Choosing moments to bound the energy of a C₁₀H₁₀ hydrocarbon with one triangle in the Hubbard model

The molecule is C₁₀H₁₀, with the SMILES C=CC(=C)C(=C)C=C1C=C1. Its 10 carbons, numbered in that order, have one π orbital each, and the 10 bonds are 1–2–3–4, 5–6, 7–8–9–10, 3–5, 5–7 and 8–10. The Hamiltonian is H = −t Σ hᵢⱼ + U Σ nᵢ↑nᵢ↓, where hᵢⱼ = Σσ (c†ᵢσ cⱼσ + h.c.) hops along a bond. Here t = 1 and U = 4, so energies are in units of t.

E₀ is the lowest energy of this finite lattice model with 10 π electrons. Which of 10 families of constraints raise a lower bound on it most cheaply?

Bounds are rounded outwards (lower ones down, upper ones up), and in the table of candidates, shares between 1.5% and 2% are rounded down. Unless stated otherwise, gaps and percentages come from the printed numbers.

The Hückel levels are −2.287, −1.955, −1.194, −0.580, −0.183, 0.541, 1 (twice), 1.537 and 2.121, so 10 free electrons close a shell below a gap of 0.724, at a total of −12.40. With the interaction, the best determinant found, which breaks spin symmetry with |n↑ − n↓| up to 0.88, gives E₀ ≤ −4.2611, and a Lanczos vector of spin 0 over 63,504 determinants gives E₀ ≤ −5.4956. Their difference, 1.2345, serves as the correlation energy.

A ground state makes the matrix ⟨A†B⟩ positive semidefinite for A, B in any list of operators, and has ⟨A†(Σnᵢ − 10)⟩ = 0, so the least ⟨H⟩ under these conditions is a lower bound. The first list has 1, cᵢσ, nᵢ, nᵢ↑nᵢ↓, cᵢ↑cᵢ↓, the spins Sᵢ and their adjoints. Averaging over spin rotations and the symmetry (9↔10) leaves 276 unknown moments, and the bound is −11.9296. No state has the optimal moments found. They make atom 3 empty, single and double with probabilities p₀ = 0.000, p₁ = 1.000 and p₂ = 0.000, for which Cauchy–Schwarz limits √(⟨h₂₃⟩² + ⟨h₃₄⟩² + ⟨h₃₅⟩²) to √(8p₁)(√p₀ + √p₂) = 0.00, yet they have √(0.828² + 1.651² + 0.746²) = 1.99.

At atom 3 the equations of motion are
  [c₃↑, H] = −c₂↑ − c₄↑ − c₅↑ + 4n₃↓c₃↑,
  [n₃↓c₃↑, H] = 4n₃↓c₃↑ − (n₃↓c₂↑ − S⁻₃c₂↓ + c†₂↓c₃↑c₃↓) − (n₃↓c₄↑ − S⁻₃c₄↓ + c†₄↓c₃↑c₃↓) − (n₃↓c₅↑ − S⁻₃c₅↓ + c†₅↓c₃↑c₃↓).
They suggest some of these 10 candidates, each taken together with adjoints, spin-rotated images and i ↔ j:
- Hubbard operators: nᵢ↓cᵢ↑ on the 10 atoms
- bond hops: c†ᵢσ cⱼσ′ on the 10 bonds
- bond pairs: cᵢσ cⱼσ′ on the 10 bonds
- spin-dressed electrons: Sᶻᵢcⱼ↑ + S⁻ᵢcⱼ↓ on the 10 bonds
- charge-dressed electrons: nᵢcⱼ↑ on the 10 bonds
- spin-3/2 operators: S⁺ᵢcⱼ↓ on the 10 bonds
- electron triples: cᵢ↑cᵢ↓cⱼ↑ on the 10 bonds
- distant spin dressings: Sᶻᵢcₖ↑ + S⁻ᵢcₖ↓ on the 10 pairs i, k two bonds apart
- distant hops: c†ᵢσ cₖσ′ on the 10 pairs i, k two bonds apart
- two-site density matrices: ρ ⪰ 0 on the 10 bonds

Each round tries every candidate left. The table gives the share of the remaining gap that it closes, and in brackets the moments that it adds. Of those that close at least 2% and a third of the round's largest share, the best per added moment is kept. A row ends when its family is kept. We stop after six rounds. Figures for sets whose bounds aren't printed use unrounded values.

candidate | round 1 | round 2 | round 3 | round 4 | round 5 | round 6
Hubbard operators | 85% (110) | 75% (84)
bond hops | 88% (331) | 79% (314) | 30% (314) | 23% (283) | 0.3% (283) | 2% (245)
bond pairs | 60% (149) | 40% (132) | 7% (132) | <0.1% (121) | <0.1% (121) | 0% (121)
spin-dressed electrons | 0% (271) | 41% (245) | 66% (364)
charge-dressed electrons | 67% (270) | 39% (244) | 20% (363) | 13% (550) | 14% (550) | 17% (725)
spin-3/2 operators | 0% (180) | 12% (162) | 1.7% (162) | 33% (90)
electron triples | 0% (182) | 8% (164) | 1% (164) | 0.2% (153) | <0.1% (153) | 0% (153)
distant spin dressings | 0% (290) | 17% (290) | 23% (379) | 52% (597) | 30% (577)
distant hops | 2% (333) | 13% (333) | 1% (315) | 22% (278) | <0.1% (278) | 0.1% (246)
two-site density matrices | 48% (26)

round | added | moments | largest block | seconds for the kept set | E₀ ≥ | gap/correlation energy
1 | two-site density matrices | 302 | 18 | 0.08 | −8.8661 | 273%
2 | Hubbard operators | 386 | 18 | 0.1 | −6.3411 | 68%
3 | spin-dressed electrons | 750 | 35 | 0.3 | −5.7810 | 23%
4 | spin-3/2 operators | 840 | 35 | 0.4 | −5.6854 | 15%
5 | distant spin dressings | 1417 | 53 | 1.4 | −5.6281 | 11%
6 | charge-dressed electrons | 2142 | 70 | 3.1 | −5.6050 | 8.9%

The spin-dressed electrons work together with the two-site density matrices: they raise the bound by under 0.001 in round 1, but by 1.393 in round 2. Once the Hubbard operators are in, the gain from bond hops falls from 2.670 to 0.257. Leaving one family out of the final set multiplies its gap by 1.01 (two-site density matrices), 6.4 (Hubbard operators), 4.3 (spin-dressed electrons), 1.10 (spin-3/2 operators), 1.49 (distant spin dressings) and 1.21 (charge-dressed electrons).

Here are some uncertified moments of the optima found, beside the symmetry-averaged trial state's. Some spin correlations are left out.

moment | round 1 | round 2 | round 6 | trial state
⟨n₁⟩ | 0.999 | 0.999 | 1.002 | 1.000
⟨n₂⟩ | 0.999 | 1.001 | 1.002 | 1.000
⟨n₃⟩ | 0.999 | 1.003 | 1.006 | 1.002
⟨n₄⟩ | 1.000 | 0.998 | 1.005 | 1.002
⟨n₅⟩ | 0.998 | 1.002 | 1.012 | 1.010
⟨n₁↑n₁↓⟩ | 0.069 | 0.061 | 0.075 | 0.074
⟨n₂↑n₂↓⟩ | 0.069 | 0.094 | 0.099 | 0.097
⟨n₃↑n₃↓⟩ | 0.057 | 0.112 | 0.119 | 0.117
⟨n₄↑n₄↓⟩ | 0.048 | 0.051 | 0.073 | 0.073
⟨n₅↑n₅↓⟩ | 0.049 | 0.112 | 0.125 | 0.124
⟨h₁₂⟩ | 1.375 | 1.253 | 1.309 | 1.323
⟨h₂₃⟩ | 1.260 | 0.866 | 0.702 | 0.657
⟨h₃₄⟩ | 1.171 | 1.120 | 1.195 | 1.236
⟨h₃₅⟩ | 0.996 | 0.773 | 0.697 | 0.629
⟨h₅₆⟩ | 1.198 | 1.113 | 1.152 | 1.232
⟨S₁·S₂⟩ | – | – | −0.545 | −0.557
⟨S₂·S₃⟩ | – | – | −0.156 | −0.142
⟨S₃·S₄⟩ | – | – | −0.462 | −0.487
⟨S₃·S₅⟩ | – | – | −0.139 | −0.121

The mean occupations per one-electron orbital, each rounded on its own, are:

level | round 1 | round 2 | round 6 | trial state
−2.287 | 1.985 | 1.899 | 1.837 | 1.833
−1.955 | 1.957 | 1.880 | 1.824 | 1.808
−1.194 | 1.968 | 1.768 | 1.752 | 1.736
−0.580 | 1.888 | 1.511 | 1.609 | 1.611
−0.183 | 1.543 | 1.317 | 1.460 | 1.508
0.541 | 0.080 | 0.539 | 0.449 | 0.431
1.000 | 0.223 | 0.401 | 0.329 | 0.321
1.537 | 0.083 | 0.187 | 0.247 | 0.264
2.121 | 0.051 | 0.097 | 0.164 | 0.168

With the multipliers checked in interval arithmetic, the families kept give −5.6050 ≤ E₀ ≤ −5.4956. For other values of U, here is the bracket with the first list and Hubbard operators, and the share of it that one more family closes.

U | 1 | 2 | 8 | 16
E₀ ≤ | −10.036 | −8.115 | −3.123 | −1.623
E₀ ≥ | −10.172 | −8.553 | −4.222 | −2.375
bond hops | 19% | 28% | 27% | 24%
bond pairs | 0% | 3% | 15% | 15%
spin-dressed electrons | 72% | 71% | 71% | 73%
charge-dressed electrons | 43% | 33% | 22% | 18%
spin-3/2 operators | 0% | 0% | 0% | 0%
electron triples | 0% | 0% | 0% | 0%
distant spin dressings | 37% | 26% | 16% | 8%
distant hops | 0% | 0% | 0% | 0%
two-site density matrices | 0.2% | 9% | 15% | 15%